Charge transfer with five strictly correlated electrons on 10 sites of a Lieb lattice

A finite lattice model has five electrons, at most one per site. The sites are A (2,0), B (0,1), C (1,1), D (2,1), E (3,1), F (4,1), G (2,2), H (2,3), J (3,3), K (2,4):

      A
  B C D E F
      G
      H J
      K

The Coulomb pair energy 60/r is rounded to w = 60, 42, 30, 27, 21, 20, 19, 17, 15 at squared distances r² = 1, 2, 4, 5, 8, 9, 10, 13, 16. For 0 ≤ x ≤ 0.7 the mean occupations are ρ = A 0.75, B 0.2, C 0.3 + x, D 0.55, E 0.85, F 1 − x, G 0.4, H 0.3, J 0.45, K 0.2. A plan is a mixture of configurations (lists of occupied sites) with these means, and V(x) is the least mean repulsion of any plan.

The pair energies are
   B  C  D  E  F  G  H  J  K
A 27 42 60 42 27 30 20 19 15
B    60 30 20 15 27 21 17 17
C       60 30 20 42 27 21 19
D          60 30 60 30 27 20
E             60 42 27 30 19
F                27 21 27 17
G                   60 42 30
H                      60 60
J                         42

Lower bounds. For a potential u on the sites, let c be the least of repulsion minus summed u over the 252 configurations. Averaging over a plan gives V(x) ≥ c + Σ u_i ρ_i(x), a line of slope u_C − u_F. Each u below is optimal at the stated x, and a configuration that attains c is in brackets.
1. At x = 0, u = (67, 4, 53, 114, 107, 55, 77, 31, 33, 0) has c = 362 − 359 = 3 (ACEFG) and Σuρ = 330.55 − 2x, so V ≥ 333.55 − 2x.
2. At x = 0.7, u = (84, 48, 109, 133, 112, 51, 82, 36, 29, 0) has c = 337 − 413 = −76 (ABDEH) and Σuρ = 381.3 + 58x, so V ≥ 305.3 + 58x.
3. Lines 1 and 2 cross at x ≈ 0.47, where u = (73, 10, 64, 122, 104, 51, 76, 30, 29, 0) has c = 332 − 338 = −6 (ABDEJ) and Σuρ = 334.9 + 13x, so V ≥ 328.9 + 13x.
4. Lines 1 and 3 cross at x = 0.31, where u = (68, 5, 54, 115, 107, 52, 74, 28, 30, 0) has c = 332 − 325 = 7 (ABDEJ) and Σuρ = 325.9 + 2x, so V ≥ 332.9 + 2x.
5. Lines 2 and 3 cross at x ≈ 0.52, where u = (74, 43, 97, 123, 104, 51, 77, 31, 29, 0) has c = 332 − 373 = −41 (ABDEJ) and Σuρ = 353.4 + 46x, so V ≥ 312.4 + 46x.
6. Lines 1 and 4 cross at x ≈ 0.16, where u = (67, 4, 53, 114, 107, 52, 74, 28, 30, 0) has c = 362 − 353 = 9 (ACEFG) and Σuρ = 324.1 + x, so V ≥ 333.1 + x.
7. Lines 3 and 4 cross at x ≈ 0.36, where u = (70, 9, 60, 119, 105, 52, 76, 30, 30, 0) has c = 332 − 333 = −1 (ABDEJ) and Σuρ = 331.9 + 8x, so V ≥ 330.9 + 8x.
8. Lines 2 and 5 cross at x ≈ 0.59, where u = (81, 45, 104, 130, 109, 51, 79, 33, 29, 0) has c = 332 − 394 = −62 (ABDEJ) and Σuρ = 370.65 + 53x, so V ≥ 308.65 + 53x.
9. Lines 4 and 7 cross at x ≈ 0.33, where u = (70, 7, 58, 119, 107, 52, 76, 30, 30, 0) has c = 332 − 333 = −1 (ABDEJ) and Σuρ = 332.6 + 6x, so V ≥ 331.6 + 6x.
10. Lines 5 and 8 cross at x ≈ 0.54, where u = (78, 45, 101, 127, 106, 51, 79, 33, 29, 0) has c = 332 − 385 = −53 (ABDEJ) and Σuρ = 363.3 + 50x, so V ≥ 310.3 + 50x.
11. Lines 2 and 8 cross at x = 0.67, where u = (82, 46, 105, 131, 110, 51, 80, 34, 29, 0) has c = 337 − 403 = −66 (ABDEH) and Σuρ = 374 + 54x, so V ≥ 308 + 54x.

Upper bounds. At both ends, and wherever the highest line changes, a plan attains it:
x = 0: 0.2 ACEFJ + 0.2 AEFGK + 0.15 ADEFH + 0.15 ADFGJ + 0.15 BDEFH + 0.05 ACEFG + 0.05 BDEFJ + 0.05 CDEFJ costs 0.2·318 + 0.2·309 + 0.15·377 + 0.15·349 + 0.15·314 + 0.05·362 + 0.05·316 + 0.05·365 = 333.55.
Lines 1 and 6, x = 0.45/3 = 0.15: 0.2 ACEFJ + 0.15 ACEGJ + 0.15 ADEFH + 0.15 ADFGK + 0.15 BDEFH + 0.05 ACEFG + 0.05 AEFGK + 0.05 BDEFJ + 0.05 CDEFJ costs 0.2·318 + 0.15·340 + 0.15·377 + 0.15·316 + 0.15·314 + 0.05·362 + 0.05·309 + 0.05·316 + 0.05·365 = 333.25.
Lines 6 and 4, x = 0.2: 0.2 ACEFJ + 0.2 ACEGJ + 0.15 ADEFH + 0.15 ADFGK + 0.15 BDEFH + 0.05 ACEFG + 0.05 BDEFJ + 0.05 CDEFK costs 0.2·318 + 0.2·340 + 0.15·377 + 0.15·316 + 0.15·314 + 0.05·362 + 0.05·316 + 0.05·335 = 333.3.
Lines 4 and 9, x = 1.3/4 = 0.325: 0.2 ACEFH + 0.2 ACEGJ + 0.15 ADFGK + 0.125 ABDEJ + 0.125 CDEFJ + 0.075 BDEFH + 0.05 ACEFG + 0.05 CDEFK + 0.025 ADEFH costs 0.2·316 + 0.2·340 + 0.15·316 + 0.125·332 + 0.125·365 + 0.075·314 + 0.05·362 + 0.05·335 + 0.025·377 = 333.55.
Lines 9 and 7, x = 0.7/2 = 0.35: 0.2 ACEFH + 0.2 ACEGJ + 0.15 ABDEJ + 0.15 ADFGK + 0.1 CDEFJ + 0.05 ACEFG + 0.05 BDEFH + 0.05 CDEFH + 0.05 CDEFK costs 0.2·316 + 0.2·340 + 0.15·332 + 0.15·316 + 0.1·365 + 0.05·362 + 0.05·314 + 0.05·365 + 0.05·335 = 333.7.
Lines 7 and 3, x = 2/5 = 0.4: 0.25 ACEGJ + 0.15 ABDEJ + 0.15 ACEFH + 0.15 CDEFH + 0.1 ADFGK + 0.1 CDEFK + 0.05 ABDFJ + 0.05 ACEFG costs 0.25·340 + 0.15·332 + 0.15·316 + 0.15·365 + 0.1·316 + 0.1·335 + 0.05·279 + 0.05·362 = 334.1.
Lines 3 and 5, x = 16.5/33 = 0.5: 0.25 CDEFH + 0.2 ACEGK + 0.15 ABDEJ + 0.15 ACEGJ + 0.1 ACDFJ + 0.05 ABDFJ + 0.05 ACEFG + 0.05 ACEFH costs 0.25·365 + 0.2·311 + 0.15·332 + 0.15·340 + 0.1·333 + 0.05·279 + 0.05·362 + 0.05·316 = 335.4.
Lines 5 and 10, x = 2.1/4 = 0.525: 0.225 CDEFH + 0.2 ACEGK + 0.15 ABDEJ + 0.15 ACEGJ + 0.125 ACDFJ + 0.05 ACEFG + 0.05 ACEFH + 0.025 ABDFH + 0.025 BCDEJ costs 0.225·365 + 0.2·311 + 0.15·332 + 0.15·340 + 0.125·333 + 0.05·362 + 0.05·316 + 0.025·281 + 0.025·355 = 336.55.
Lines 10 and 8, x = 1.65/3 = 0.55: 0.2 ACEGK + 0.2 CDEFH + 0.15 ABDEJ + 0.15 ACEGJ + 0.1 ACDFJ + 0.05 ACDFH + 0.05 ACEFG + 0.05 ACEFH + 0.05 BCDEJ costs 0.2·311 + 0.2·365 + 0.15·332 + 0.15·340 + 0.1·333 + 0.05·337 + 0.05·362 + 0.05·316 + 0.05·355 = 337.8.
Lines 8 and 11, x = 0.65: 0.2 ACEGK + 0.15 ACDFH + 0.15 ACEGJ + 0.15 BCDEJ + 0.1 ACDEJ + 0.1 CDEFH + 0.05 ABDEJ + 0.05 ACEFG + 0.05 ACEFH costs 0.2·311 + 0.15·337 + 0.15·340 + 0.15·355 + 0.1·391 + 0.1·365 + 0.05·332 + 0.05·362 + 0.05·316 = 343.1.
Lines 11 and 2, x = 2.7/4 = 0.675: 0.2 ACEGK + 0.175 BCDEJ + 0.15 ACDFH + 0.15 ACEGJ + 0.125 ACDEJ + 0.075 CDEFH + 0.05 ACEFG + 0.05 ACEFH + 0.025 ABDEH costs 0.2·311 + 0.175·355 + 0.15·337 + 0.15·340 + 0.125·391 + 0.075·365 + 0.05·362 + 0.05·316 + 0.025·337 = 344.45.
x = 0.7: 0.2 ACEGK + 0.2 BCDEJ + 0.15 ACDFH + 0.15 ACEGJ + 0.1 ACDEJ + 0.05 ACDEH + 0.05 ACEFG + 0.05 ACEFH + 0.05 CDEFH costs 0.2·311 + 0.2·355 + 0.15·337 + 0.15·340 + 0.1·391 + 0.05·398 + 0.05·362 + 0.05·316 + 0.05·365 = 345.9.
Mixing neighbouring plans attains it in between, so V is exact throughout. Its greatest sag below its end-to-end chord is 6.97, and relative to that the largest gap was 35% with 2 lines, 12% with 3 or 4, 5.6% with 5 to 7, 0.61% with 8 or 9 and 0.29% with 10.

At a kink two potentials are optimal, so their difference stops a combination of counts n from fluctuating:
x | slope | in every optimal plan
0.15 | −2 → 1 | n(FGHJ) = 2
0.2 | 1 → 2 | n(ABCD) = 2
0.325 | 2 → 6 | 2n(CD) + n(ABGH) = 4
0.35 | 6 → 8 | n(BC) − n(E) = 0
0.4 | 8 → 13 | 5n(C) + 4n(AD) + 2n(B) + n(GHK) = 10, and also n(ACD) = 2
0.5 | 13 → 46 | 33n(BC) + n(ADGH) = 35
0.525 | 46 → 50 | n(ACD) − n(FJK) = 1
0.55 | 50 → 53 | n(ACDE) = 3
0.65 | 53 → 54 | n(FJK) = 1
0.675 | 54 → 58 | n(C) − n(FJK) = 0
For any bias b between 13 and 46, V(x) − bx is least at x = 0.5.